8 + 8 unequal charges on the sphere S² with the Gaussian core exp(−3r²)

16 classical particles lie on the unit sphere in ℝ³: 8 of kind A with charge q = 1 and 8 of kind B with charge q = 4. A pair at chord distance r has the energy qq′ times exp(−3r²). Enclose the lowest total energy E₀.

Bounds are rounded outwards (lower ones down, upper ones up). Unless stated otherwise, gaps come from the printed bounds.

With t = x·y = 1 − r²/2, two unit charges have f(t) = exp(6t − 6). The zonal polynomials of S² are P₁ = t, P₂ = (3t² − 1)/2, P₃ = (5t³ − 3t)/2, P₄ = (35t⁴ − 30t² + 3)/8, … By the addition theorem, Σ_ij z_i z_j P_k(t_ij) ≥ 0 for any weights z.

First take z = q. Then any h = Σ c_k P_k ≤ f with c₁, c₂, … ≥ 0 gives E₀ ≥ [1600c₀ − 136h(1)]/2, as Σq = 40 and Σq² = 136. That is the Delsarte–Yudin problem for M = 200/17 ≈ 11.765 equal particles. If their low multipoles vanished, a particle's partners would have Σ t^j = M⟨t^j⟩ − 1, with the uniform average ⟨t^j⟩, that is −1, 2.9216, −1, 1.3529, −1, … The best h of degree m touches f at the nodes t of their Gauss or Radau rule, with weights w, and proves 68 Σ w f. The table uses the unrounded t and w.
m | t (w) | f(t) | lower bound
1 | −0.093 (10.76) | 0.001420 | 1.0
2 | −1 (2.61), 0.197 (8.16) | 6.144×10⁻⁶, 0.008073 | 4.4
3 | −0.643 (5.01), 0.385 (5.76) | 5.243×10⁻⁵, 0.02498 | 9.80
4 | −1 (0.96), −0.455 (4.86), 0.439 (4.95) | 6.144×10⁻⁶, 0.0001612, 0.03455 | 11.67

A single h touches f at the same t for all pairs, whatever their charges. Instead give pairs of the kinds a and b their own h_ab = c_ab + Σ G_k[a, b] P_k ≤ f. If the matrices G_k are positive semidefinite, each multipole term T_k = ½ Σ_ij q_i q_j G_k[a_i, a_j] P_k(t_ij) is nonnegative, and E is a constant plus Σ_pairs qq′(f − h_ab) + Σ T_k. A certificate of degree 4, checked in interval arithmetic, is
h_AA = 0.058238 + 0.18318 P₁ + 0.19755 P₂ + 0.16152 P₃ + 0.08891 P₄
h_AB = 0.050636 + 0.12821 P₁ + 0.13211 P₂ + 0.08844 P₃ + 0.03391 P₄
h_BB = 0.037891 + 0.08974 P₁ + 0.08835 P₂ + 0.05014 P₃ + 0.01364 P₄
The G_k pass an exact positivity test, with determinants 7.7×10⁻⁷, 4.9×10⁻⁷, 0.00028, 6.3×10⁻⁵. The constant is qq′c_ab for each pair, less ½q² Σ_k G_k[a, a] for each particle:
E₀ ≥ 28 × 0.058238 + 256 × 0.050636 + 448 × 0.037891 − 4 × 0.63116 − 64 × 0.24187 = 13.564328.

Semidefinite programs give the best certificates. The middle columns are the dual optimum's nearest shell with at least 0.05 partners, as t (partners), and are uncertified.
degree | A around A | A around B | B around B | lower bound | seconds
1 | 0.016 (7) | −0.052 (8) | −0.12 (7) | 1.0 | 0.05
2 | 0.353 (6.09) | 0.254 (5.7) | 0.156 (5.47) | 4.7 | 0.06
4 | 0.711 (4.83) | 0.513 (2.49) | 0.375 (3.86) | 13.566 | 0.1
5 | 0.801 (2.95) | 0.512 (3.01) | 0.381 (3.53) | 14.332 | 0.1
6 | 0.795 (3.28) | 0.528 (2.35) | 0.383 (3.78) | 14.461 | 0.2
10 | 0.824 (3.03) | 0.505 (1.94) | 0.4 (3.85) | 14.671 | 0.3
18 | 0.824 (3.05) | 0.504 (1.92) | 0.4 (3.86) | 14.672 | 0.6

The best of 800 numerical descents (point group C2) has its nearest pairs in these ranges (up to four in a row).
pairs | t (partners) | energy of all such pairs
A around A | 0.88 to 0.79 (2), 0.65 to 0.64 (1.25), 0.56 to 0.5 (1), 0.42 to 0.4 (0.75) | 4.25203
A around B | 0.59 to 0.52 (1.75), 0.32 (0.25), 0.16 to 0.15 (0.5), 0.02 (0.25) | 4.16573
B around B | 0.42 to 0.35 (3.75), −0.38 (0.5), −0.51 to −0.6 (2.25), −0.96 to −0.98 (0.5) | 6.45627
So 14.672 ≤ E₀ ≤ 14.875. Relative to the upper bound, the gap is 22% with a single h of degree 4, and with matrices 93% at degree 1, 68% at 2, 8.8% at 4, 3.7% at 5, 2.8% at 6, 1.4% at 10 and 1.4% at 18.

From unrounded values, the last gap comes from f − h on AB pairs (26%), T₇ (15%), f − h on BB pairs (12%), T₆ (11%) and other terms, each no larger (36% in all). In the degree-18 certificate, the top eigenvectors of G₁, G₂, …, times the charges, weight a B 2.73, 2.57, 2.13, 1.55, 0.61, −0.45, −1.29, −1.29 times as much as an A, against the charge ratio 4.